Ranking 4 shapes of H₆⁵⁺

Shape I: Sites 1–6 are fixed at (0,0,1), (0,1,1), (1,1,0), (1,1,1), (1,2,1) and (2,2,1), in units of 1.8.
Shape II: Sites 1–6 are fixed at (0,0,1), (0,1,0), (0,1,1), (0,2,1), (1,1,1) and (2,1,1), in units of 1.8.
Shape III: Sites 1–6 are fixed at (0,0,0), (0,1,0), (0,2,0), (0,2,1), (1,2,1) and (2,2,1), in units of 1.8.
Shape IV: Sites 1–6 are fixed at (0,0,0), (0,0,1), (1,0,1), (1,1,0), (1,1,1) and (2,1,1), in units of 1.8.
Each site holds a proton. An electron in ℝ³ has H = −½Δ − Σ Zᵢ/rᵢ in atomic units, Zᵢ being the 6 charges and rᵢ its distances to them. How do I, II, III and IV rank by the ground energy E, and by E + U with the nuclear repulsion U?

Bounds are rounded outwards (lower ones down, upper ones up). Differences and the percentage come from the printed bounds.

First, each one's point group, its repulsion, and the upper bound from an atomic orbital exp(−Zᵢrᵢ) on the best site:
I (Cs): U = 5/1.8 + 5/√6.48 + 2/√9.72 + 2/√16.2 + 1/√25.92 is in [6.076786, 6.076787]. Site 4 feels the potential 3/1.8 + 2/2.55 ≈ 2.45, and gives E ≤ −2.80.
II (Cs): U = 5/1.8 + 5/√6.48 + 2/3.6 + 3/√16.2 is in [6.042874, 6.042875]. Site 3 feels the potential 4/1.8 + 1/3.6 ≈ 2.50, and gives E ≤ −2.82.
III (C₂): U = 5/1.8 + 2/√6.48 + 1/√9.72 + 2/3.6 + 2/√16.2 + 2/√19.44 + 1/5.4 is in [5.575456, 5.575457]. Site 2 feels the potential 2/1.8 + 1/2.55 + 1/3.12 + 1/4.41 ≈ 2.05, and gives E ≤ −2.45.
IV (C₁): U = 5/1.8 + 6/√6.48 + 2/√9.72 + 1/√16.2 + 1/√19.44 is in [6.251557, 6.251558]. Site 5 feels the potential 3/1.8 + 1/2.55 + 1/3.12 ≈ 2.38, and gives E ≤ −2.74.

By Lieb's monotonicity theorem, E can't fall if none of the 15 distances shrinks. No matching of equal nuclei does that for any two of I, II, III and IV.

Write E = −k²/2. Relative to −½Δ + k²/2, each k/rᵢ has the eigenvalue 1/n on the nth shell of Sturmians (hydrogen orbitals with exponent k) about its site. Raising these to 1/(N+1) past shell N can only strengthen the attraction, and dropping them only weaken it, so finite matrices enclose E (Birman–Schwinger). The table has these enclosures, and how many of the 6 pairs they order.
N | I | II | III | IV | by E | by E+U | time
2 | [−3.81, −1.91] | [−3.82, −1.92] | [−3.77, −1.74] | [−3.81, −1.95] | 0 | 0 | 90 ms
4 | [−3.11, −2.81] | [−3.13, −2.83] | [−2.92, −2.48] | [−3.13, −2.88] | 0 | 1 | 0.1 s
6 | [−3.058, −3.013] | [−3.079, −3.026] | [−2.827, −2.740] | [−3.087, −3.048] | 3 | 6 | 0.4 s
8 | [−3.050, −3.032] | [−3.070, −3.051] | [−2.814, −2.787] | [−3.079, −3.062] | 5 | 6 | 2.1 s

N = 8 leaves open II/IV in E. The ground state is invariant under its point group, and the same shells give a floor ρ under the second invariant level. So an invariant Gaussian trial function with variance σ² has Temple's E ≥ ⟨H⟩ − σ²/(ρ − ⟨H⟩).
II: 441 functions (25 s) give E ≤ ⟨H⟩ ≤ −3.0634680 and σ² ≤ 5.02×10⁻⁵; with ρ = −2.47, E(II) ≥ −3.0634680 − 5.02×10⁻⁵/0.593468 ≥ −3.063553.
IV: 678 functions (29 s) give E ≤ ⟨H⟩ ≤ −3.072899 and σ² ≤ 5.08×10⁻⁵; with ρ = −2.6, E(IV) ≥ −3.072899 − 5.08×10⁻⁵/0.472899 ≥ −3.07301.

With the best bounds above, the differences in E are II − IV in [0.00934, 0.00955], I − II in [0.013, 0.032] and III − I in [0.218, 0.263]. So IV < II < I < III. The widest enclosure is 10% of the least difference between IV and III, 0.258899. Despite a smaller U, II binds the electron better than I. The single orbitals wrongly put I below IV and II below IV. The differences in E + U are II − III in [0.190, 0.218], I − II in [0.047, 0.066] and IV − I in [0.133, 0.152]. So III < II < I < IV.